Hydrogen in a hard sphere with an electric field

In atomic units and without spin, H = ½p² − 1/r + 0.6z in the continuum ball r < 3, with ψ = 0 at its wall. Enclose E, the lowest level with L_z = 0. Levels are counted within that sector.

Bounds are rounded outwards (lower ones and floors down, upper ones up). Gaps come from the printed numbers.

Split off U = 0.6z, which is at least −1.8 in the ball. The rest separates, and local energies bound its first levels:
level | orbital | at least | with U = −1.8
1 | 1s | −0.424 | −2.224
2 | 2p | 0.481 | −1.319
3 | 2s | 1.111 | −0.689
4 | 3d | 1.292 | −0.508
5 | 4f | 2.203 | 0.403

Try f = (3 − r)Y(0, 0), where Y(ℓ, m) are normalized spherical harmonics with Condon–Shortley signs.
  zY(0, 0) = r[(√3/3)Y(1, 0)], and ⟨r⟩ = 3/2.
With ⟨½p²⟩ = 5/9 and ⟨1/r⟩ = 5/6, E ≤ 5/9 − 5/6 ≤ −0.277, and the variance is 0.6018. Temple's bound E ≥ ⟨H⟩ − variance/(ρ − ⟨H⟩) needs a floor ρ under level 2 but above ⟨H⟩, and −1.319 is too low.

To raise it, replace U by sU − 1.8(1 − s), so that every level rises with s. A floor ρ for one level then stays valid at larger s. There, each negative root of (H − ρ)v = μ(H − ρ)²v in a basis gives a floor ρ + 1/μ for one of the levels below (Lehmann). With 105 polynomials, and each s chosen beforehand from their Ritz values:
s | floor used | new floors, from level 1 | seconds, given the matrices
0.45 | 0.403 for level 5 | −1.458, −0.585, 0.131, 0.294 | 0.005
0.5 | 0.294 for level 4 | −1.379, −0.510, 0.220 | 0.005
0.95 | 0.220 for level 3 | −0.716, 0.130 | 0.005
With ρ = 0.130 as the floor for level 2, the single function f gives about −0.2778 − 0.6018/0.4078, so E ≥ −1.8. Four orthogonal functions, each normalized, do better:
function | row of H | row of H² | coefficient
(3 − r)Y(0, 0) | −0.278, 0.441, 0.555, 0 | 0.6789, 0.6941, 0.3240, 0.3333 | 10
(3 − r)(r − 3/2)Y(0, 0) | 0.441, 1.167, 0.367, 0 | 0.6941, 3.4711, 1.1839, 0.3527 | −1
r(3 − r)Y(1, 0) | 0.555, 0.367, 0.583, 0.600 | 0.3240, 1.1839, 1.6310, 1.4000 | −3
r²(3 − r)Y(2, 0) | 0, 0, 0.600, 1.500 | 0.3333, 0.3527, 1.4000, 4.8640 | 1
That mixture has ⟨H⟩ ≈ −63.404/111 ≈ −0.571, ⟨H²⟩ ≈ 62.2461/111 ≈ 0.5608 and variance 0.235, so −0.91 ≤ E ≤ −0.57.

Lehmann's lower bound is Temple's for the best mixture. Here it and Ritz's upper bound use polynomials in r, x, y and z that vanish at the wall, and Δ ≈ 0.849 is the distance to level 2.
degree | functions | Lehmann from 0.130 | Ritz | gap/Δ | seconds, given the matrices
1 | 1 | −1.8 | −0.2 | 1.9 | 0.004
2 | 3 | −0.89 | −0.58 | 0.37 | 0.004
3 | 6 | −0.691 | −0.640 | 0.060 | 0.005
4 | 10 | −0.6514 | −0.6477 | 0.0044 | 0.005
5 | 15 | −0.64853 | −0.64826 | 3.2e-4 | 0.005
7 | 28 | −0.6482864 | −0.6482846 | 2.1e-6 | 0.004
9 | 45 | −0.6482847177 | −0.6482847144 | 3.9e-9 | 0.005
The first floor, −1.319, is below E itself.

The best function has ⟨z⟩ ≈ −0.768 (f has 0), and its largest weights are 0.7797 on Y(0, 0), 0.2006 on Y(1, 0), 0.0187 on Y(2, 0), 9.0e-4 on Y(3, 0) and 2.5e-5 on Y(4, 0) (uncertified).

Scaling the applied field:
factor | steps in s | level 2's floor before | after | lower | upper
0.1 | 1 | 0.301 | 0.477 | −0.42612 | −0.42611
0.3 | 1 | −0.059 | 0.445 | −0.44339 | −0.44338
0.7 | 3 | −0.779 | 0.319 | −0.53193 | −0.53192
1 | 3 | −1.319 | 0.130 | −0.64829 | −0.64828
1.3 | 5 | −1.859 | 0.077 | −0.80751 | −0.80750